Young-diagram inequalities for an SU(3) strip with three sites, two triangles and one square per cell

For each n ∈ ℤ, the sites aₙ, bₙ and cₙ have three states (colours), P swaps two sites, and

H = Σₙ [4 [P(aₙ, bₙ) + P(aₙ, cₙ) + P(aₙ, bₙ₊₁) + P(bₙ, aₙ₊₁)] + P(bₙ, cₙ₊₁) + P(cₙ, bₙ₊₁)].

Bound the ground-state energy per cell, e, in exact rationals.

Bounds and percentage ranges are rounded outwards (lower ends down, upper ends up). The gap and percentages come from the printed bounds.

Averaged over n, let x = ⟨P(aₙ, bₙ)⟩, y = ⟨P(aₙ, cₙ)⟩, z = ⟨P(aₙ, bₙ₊₁) + P(bₙ, aₙ₊₁)⟩/2 and u = ⟨P(bₙ, cₙ₊₁) + P(cₙ, bₙ₊₁)⟩/2, so that e = 4x + 4y + 8z + 2u. A block here is two groups of sites, with one coupling inside each and one between them. The sum P(A) of all swaps in a group equals Σ(column − row) over the boxes of its Young diagram, which has at most three rows and is written by row lengths. The swaps across are P(A; B) = P(A ∪ B) − P(A) − P(B), and α⊗β → γ gives the diagrams of A, B and A ∪ B. A block's lowest level, averaged over its images under the lattice's symmetries, is a linear inequality on the means, and a linear program combines these.

Single bonds give x ≥ −1, y ≥ −1, z ≥ −1 and u ≥ −1, so e ≥ −4 − 4 − 8 − 2 = −18. Such blocks of three gain nothing in x, y, z and u alone.

Blocks of four sites:
- P(a₁, a₂; b₁, b₂) is least for [11]⊗[2] → [211], at −2 + 1 − 1 = −2, tied with [2]⊗[11] → [211] and [2]⊗[2] → [22], so x + z ≥ −1 (the last optimum had −2).
- P(b₁, c₂, b₃; a₂) is least for [21]⊗[1] → [211], at −2 − 0 = −2, so y + 2z ≥ −2 (was −3).
- P(b₁, b₃; a₂, c₂) is least for [11]⊗[2] → [211], at −2 + 1 − 1 = −2, tied with [2]⊗[11] → [211] and [2]⊗[2] → [22], so z + u ≥ −1 (was −2).
Then e = 4(x + z) + 3y + (y + 2z) + 2(z + u) ≥ −4 − 3 − 2 − 2 = −11. An optimal point is x = −1/2, y = −1, z = −1/2, u = −1/2.

Blocks of up to five sites:
- P(b₁, b₂, c₂, b₃; a₂) is least for [22]⊗[1] → [221], at −2 − 0 = −2, tied with [31]⊗[1] → [311], so x + y + 2z ≥ −2 (was −5/2).
- P(c₁, a₂, a₃, c₃; b₂) is least for [22]⊗[1] → [221], at −2 − 0 = −2, tied with [31]⊗[1] → [311], so x + z + 2u ≥ −2.
- P(b₁, a₂, b₃; c₂) is least for [21]⊗[1] → [211], at −2 − 0 = −2, so y + 2u ≥ −2.
Then e = (18/5)(x + y + 2z) + (2/5)(x + z + 2u) + (2/5)(y + 2u) + (2/5)(z + u) ≥ −36/5 − 4/5 − 4/5 − 2/5 = −46/5 = −9.2. An optimal point is x = −2/5, y = −4/5, z = −2/5, u = −3/5.

Blocks of six sites:
- P(a₁, c₁, a₂, a₃, c₃; b₂) is least for [32]⊗[1] → [321], at 0 − 2 = −2, tied with [41]⊗[1] → [411], so x + 2z + 2u ≥ −2 (was −12/5).
Then e = (7/2)(x + y + 2z) + (1/2)(x + 2z + 2u) + (1/2)(y + 2u) ≥ −7 − 1 − 1 = −9. An optimal point is x = 0, y = −1, z = −1/2, u = −1/2.

All two-group blocks of up to six among nine consecutive sites (ordered a₁, b₁, c₁, a₂, …), with 18 unknowns, stay at −9.

From above, take products of antisymmetrized blocks. A swap is −1 inside one, and between blocks its mean is the chance of equal colours. Periods of 1, 2, 3 and 4 cells were searched.
- Single sites, repeated every cell: give colour 1 to a₁, colour 2 to b₁ and colour 3 to c₁. Then x = 0, y = 0, z = 0 and u = 0, so e ≤ 0.
- Pairs, repeated every cell: antisymmetrize a₁c₁ in colours {1, 2}; give colour 3 to b₁. Then x = 0, y = −1, z = 0 and u = 0, so e ≤ −4.
- Up to three sites, repeated every cell: antisymmetrize a₁c₁b₂ in a singlet. Then x = 1/3, y = −1, z = (1/3 − 1)/2 = −1/3 and u = (−1 + 1/3)/2 = −1/3, so e ≤ −6.

Numerically, weighted clusters of 9 sites certify e ≥ −8.916 (0.8 s for the best cluster tried), and a matrix-product state of bond dimension 32 certifies e ≤ −7.946 (5 s). The gap between the rational bounds −9 and −6 is 3.00, about 22% of the best upper bound's depth below the infinite-temperature energy of 6. By the numerical bounds, the rational lower bound's own error is 2 to 36% of that gap.

The matrix-product state has x = −0.315, y = −0.986, z = −0.279 and u = −0.257 (uncertified).

With coupling J on the u bonds, e = 4x + 4y + 8z + 2Ju. The inequalities above give:

J | optimal x, y, z, u | e ≥
0 to 8 | 0, −1, −1/2, −1/2 | −8 − J
8 to 16 | 0, 0, 0, −1 | −2J